The lowest band of a hard-walled channel in a uniform magnetic field

H = −∂²/∂x² + (−i∂/∂y − A(x))² acts in the continuum strip, with ψ = 0 at x = 0 and ψ = 0 at x = 2. The field B = A′ is 1 for 0 < x < 2, and A(0) = 0. Enclose E, the bottom of the spectrum.

Bounds are rounded outwards (lower ones down, upper ones up), and the parabolas' minima are rounded down. Gaps come from the printed numbers.

Here A = x. For ψ = e^(iky)f(x), the potential for f is (A − k)², with lowest level E(k). The commutator of the two velocities gives H ≥ B ≥ 1. Keeping some kinetic energy, H ≥ −0.96∂²/∂x² + 0.2B, a potential with steps 0.2 whose spectrum starts above 2.568.

From above, take f = 2x − x² on 0 < x < 2.
x | ∫f² | ∫f′² | ∫Af² | ∫A²f²
0 to 2 | 16/15 | 8/3 | 16/15 | 128/105
The best k is ⟨A⟩ ≈ 1.0000, with energy 2.5000 + 1.1429 − 1.0000, so E ≤ 2.643.

A ranges from 0 to 2, and beyond those k the potential only rises. In between, E(k) − k² is a minimum of functions linear in k, so it's concave and lies above its chords. Fine step potentials bound E(k) at each node:
k | E(k) ≥ | parabola below E back to the last node (rounded) | its minimum
0 | 3.529 | – | –
1 | 2.596 | k² − 1.9330k + 3.5290 | 2.594 at 0.97
2 | 3.529 | k² − 2.0670k + 3.6630 | 2.594 at 1.03
The weakest stretch, 0 to 1, gives E ≥ 2.594.

Finite elements at k = 1 give E ≤ 2.596938. Adding nodes where the bound is weakest, with each E(k) bounded to five places:
nodes | weakest k | lower | gap/max abs(B) | seconds
2 | 1.00 | 2.529 | 0.068 | 0.05
4 | 1.03 | 2.5957 | 0.0012 | 0.06
7 | 1.00 | 2.596888 | 5.0e-5 | 0.1
With 7 nodes, the parabolas stay above the unrounded upper bound outside [0.96, 1.04], so any minimizing k lies there.

At k = 1, ⟨x⟩ ≈ 1.00, ⟨(A − k)²⟩ ≈ 0.128 and E″ ≈ 1.9 (uncertified).